Metropolis dynamics of a binary source with two bits of memory

A doubly infinite stationary sequence of bits continues with a 1 after 00, 01, 10 and 11 with probabilities 1/3, 3/4, 1/3 and 2/3. Each site flips at the rate min(1, new probability/old probability). Bound the generator's gap Δ in equilibrium.

All bounds are rounded outwards (lower ones down, upper ones up), and the certificate's g − Σa is rounded down. The percentage width comes from the printed bounds.

Minus the generator is H = Σhᵢ, where hᵢ flips site i (the dot), and is a projector times the sum g of its two rates:
context | 0 → 1 | 1 → 0 | g
00·00 00·01 10·00 10·01 | 3/16 | 1 | 19/16
00·10 01·00 01·01 10·10 | 1 | 2/3 | 5/3
00·11 10·11 11·00 11·01 | 1 | 1 | 2
01·10 | 1 | 1/8 | 9/8
01·11 11·10 | 1 | 3/16 | 19/16
11·11 | 1 | 9/32 | 41/32

Path coupling gives Δ ≥ κ if a one-site difference between two copies always heals faster, by κ, than it spreads. It spreads to a neighbour at the difference of that neighbour's two flip rates. The worst contexts, one for each net rate:
context | healing rate | spreading rates at offsets −2,−1,1,2 | net
0000·1111 | 2 | 0, 13/16, 13/16, 3/32 | 9/32
0111·1110 | 41/32 | 1/16, 23/32, 23/32, 1/16 | −9/32
0011·1110 | 41/32 | 1/3, 23/48, 23/32, 1/16 | −5/16
0011·1100 | 41/32 | 1/3, 23/48, 23/48, 1/3 | −11/32
0000·0000 | 19/16 | 0, 13/16, 13/16, 0 | −7/16
So it fails.

On 2 free sites (in parentheses) between fixed ones, the slowest blocks of H are
00(00,01,10,11)00 (and 3 more with this spectrum): [[18,−9,−9,0], [−48,96,0,−48], [−48,0,96,−48], [0,−32,−32,64]]/48, characteristic polynomial x(x − 2)(24x² − 89x + 53), eigenvalues 0, (89 − √2833)/48, 2, (89 + √2833)/48
01(00,01,10,11)10: [[96,−48,−48,0], [−32,80,0,−48], [−32,0,80,−48], [0,−9,−9,18]]/48, characteristic polynomial x(3x − 5)(24x² − 97x + 72), eigenvalues 0, (97 − √2497)/48, 5/3, (97 + √2497)/48
01(00,01,10,11)11 (and 1 more with this spectrum): [[192,−96,−96,0], [−96,192,0,−96], [−64,0,160,−96], [0,−18,−27,45]]/96, characteristic polynomial x(96x³ − 589x² + 1074x − 583), eigenvalues 0, 1.01, 1.81, 3.31
11(00,01,10,11)11: [[64,−32,−32,0], [−32,64,0,−32], [−32,0,64,−32], [0,−9,−9,18]]/32, characteristic polynomial x(x − 2)(16x² − 73x + 59), eigenvalues 0, (73 − √1553)/32, 2, (73 + √1553)/32

On 3 free sites, the slowest blocks of H are
00(000,001,010,011,100,101,110,111)00 (and 3 more with this spectrum): [[27,−9,−9,0,−9,0,0,0], [−48,105,0,−48,0,−9,0,0], [−48,0,144,−48,0,0,−48,0], [0,−32,−32,112,0,0,0,−48], [−48,0,0,0,105,−9,−48,0], [0,−48,0,0,−48,144,0,−48], [0,0,−32,0,−32,0,112,−48], [0,0,0,−48,0,−6,−48,102]]/48, eigenvalues 0, 0.644, 1.44, 2.13, 2.59, …
00(000,001,010,011,100,101,110,111)11 (and 3 more with this spectrum): [[132,−96,−18,0,−18,0,0,0], [−96,210,0,−96,0,−18,0,0], [−96,0,288,−96,0,0,−96,0], [0,−96,−18,210,0,0,0,−96], [−96,0,0,0,288,−96,−96,0], [0,−96,0,0,−96,288,0,−96], [0,0,−64,0,−64,0,224,−96], [0,0,0,−96,0,−18,−27,141]]/96, eigenvalues 0, 0.881, 1.46, 2.22, 2.42, …

A short certificate, checked exactly, is M = 0.5{h₁,h₂} + 0.5{h₂,h₃} + {h₁,h₃} + ΣᵢΣ_P aᵢ(P) g(P) Pᵢ ≥ 0, where h = Σg(P) P, with one projector P for each context:
context | g | a₁, a₂, a₃ | g − Σa
00·00 | 19/16 | 0.23, 0.2, 0.2 | 0.5575
00·01 | 19/16 | −0.25, 0.6, 0.28 | 0.5575
00·10 | 5/3 | 0.01, 1.1, 0 | 0.556
00·11 | 2 | 0.6, 0.73, 0.12 | 0.55
01·00 | 5/3 | 0, 1.1, 0.01 | 0.556
01·01 | 5/3 | −0.6, 1.8, −0.09 | 0.556
01·10 | 9/8 | 1.2, −1.8, 1.17 | 0.555
01·11 | 19/16 | 0.95, −1, 0.68 | 0.5575
10·00 | 19/16 | 0.3, 0.6, −0.27 | 0.5575
10·01 | 19/16 | −0.2, 1, −0.17 | 0.5575
10·10 | 5/3 | −0.15, 1.8, −0.54 | 0.556
10·11 | 2 | 0.6, 1.15, −0.3 | 0.55
11·00 | 2 | 0.13, 0.73, 0.59 | 0.55
11·01 | 2 | −0.3, 1.2, 0.55 | 0.55
11·10 | 19/16 | 0.7, −1, 0.93 | 0.5575
11·11 | 41/32 | 0.65, −0.55, 0.63 | 0.55125
The anticommutators have total weight 1 at each distance up to 2, as in H², and farther terms commute and have products ≥ 0. So the translates of M add up to at most H² − 0.55H, and Δ ≥ 0.55.

The transfer matrix on 00, 01, 10, 11 is [[8,4,0,0], [0,0,3,9], [8,4,0,0], [0,0,4,8]]/12. From x(6x − 1)²(x − 1) = 0 its top eigenvalue is 1, with left vector (8, 4, 4, 9) and right (1, 1, 1, 1). So P(000) = 16/75, P(001) = 8/75, P(010) = 1/25, P(011) = 3/25, P(100) = 8/75, P(101) = 4/75, P(110) = 3/25, P(111) = 6/25.

Upper bounds. A test function Σₓe^(ikx)uₓ gives Δ ≤ f/S, its Dirichlet form over its variance, per site. Below, [w] is 1 where the string w occurs and 0 elsewhere. For u = [0] at k = 0, f sums probability × rate × |change|² over one direction of each move that contributes: 0(1→0)0 1/25 × 1 × 1; 0(1→0)10 1/25 × 2/3 × 1; 0(1→0)11 2/25 × 1 × 1; 01(1→0)0 1/25 × 2/3 × 1; 01(1→0)10 2/75 × 1/8 × 1; 01(1→0)11 4/75 × 3/16 × 1; 11(1→0)0 2/25 × 1 × 1; 11(1→0)10 4/75 × 3/16 × 1; 11(1→0)11 8/75 × 9/32 × 1. S is the Fourier sum of the covariances at all distances, and both come from unrounded values. The best few distinct bounds from each length of string, with k the best multiple of π/2 or π/3 for each u:
u | mean | covariance at distance 0, 1, … | k | S | f | Δ ≤
[0] | 12/25 | 156/625, 56/625, 43/1875 | 0 | 1524/3125 | 23/75 | 0.629
[00] | 8/25 | 136/625, 208/1875, 224/5625 | 0 | 1704/3125 | 28/75 | 0.685
[11] | 9/25 | 144/625, 69/625, 19/625 | 0 | 1656/3125 | 32/75 | 500/621
[000] | 16/75 | 944/5625, 544/5625, 832/16875 | 0 | 1584/3125 | 17/45 | 0.746
[111] | 6/25 | 114/625, 64/625, 92/1875 | 0 | 1626/3125 | 77/150 | 0.987
[0000] | 32/225 | 0.122, 0.0746, 0.0430, 0.0219 | 0 | 0.4219 | 716/2025 | 0.839
Optimizing u on 3, 4, 5, 7, 9 sites (4, 8, 16, 64, 256 parameters, 0.3 s) gives Δ ≤ 0.6022, 0.5966, 0.5956, 0.5953, 0.5953 at k = 0.

Lower bounds. Let εₘ be the least nonzero level of m consecutive terms with the worst fixed boundary. Terms more than 2 apart commute, so their products are ≥ 0, and ‖h‖ ≤ 2. Squaring the block and adding its translates, as Knabe did, then gives Δ ≥ (mεₘ − 2² × 2)/(m − 2), which no length below makes positive. More flexibly, a semidefinite program makes Σᵢⱼhᵢhⱼ/(m − |i − j|) − γΣhᵢ/m + Y⊗1 − 1⊗Y ≥ 0 on the block, where Y acts on the excited states of m − 1 terms, within each class of strings that they connect. Over all translates Y cancels and only distant products are missing, so H² ≥ γH and Δ ≥ γ.
m | largest matrix | εₘ ≥ | that boundary | unknowns in Y | γ | seconds
3 | 8 | 0.6439 | 00…00 | 96 | 0.564 | 0.05
4 | 16 | 0.6157 | 00…00 | 448 | 0.5885 | 0.1
5 | 32 | 0.6070 | 00…00 | 1920 | 0.5940 | 2
6 | 64 | 0.6038 | 00…00 | – | not run | 0.02
7 | 128 | 0.6021 | 00…00 | – | not run | 0.1
8 | 256 | 0.6010 | 00…00 | – | not run | 0.5

What mattered at m = 5. Each version of that inequality is limited by a worst block state (uncertified), whose products at distance 0, 1, … add up to about the best γ, in units of its energy. With Y = 0 it has 8, 26, 32, 26, 8% of its energy on successive terms (averaged over degenerate states), whereas Y forces equal shares.
version | % of its energy in the leading contexts | products by distance | γ
Y = 0 | 00·00: 32, 00·10: 13, 01·00: 13, 00·11: 10, the rest: 32 | 1.523, −1.242, 0.134, 0.006, 0.0004 | 0.421
no products beyond distance 2 | 00·00: 31, 00·11: 12, 11·00: 12, 00·10: 10, the rest: 35 | 1.540, −1.117, 0.143 | 0.566
full | 00·00: 20, 00·11: 16, 11·00: 16, 00·10: 8, the rest: 40 | 1.609, −1.152, 0.126, 0.009, 0.002 | 0.5940

So 0.5940 ≤ Δ ≤ 0.5953, a width of 0.22% of the upper bound.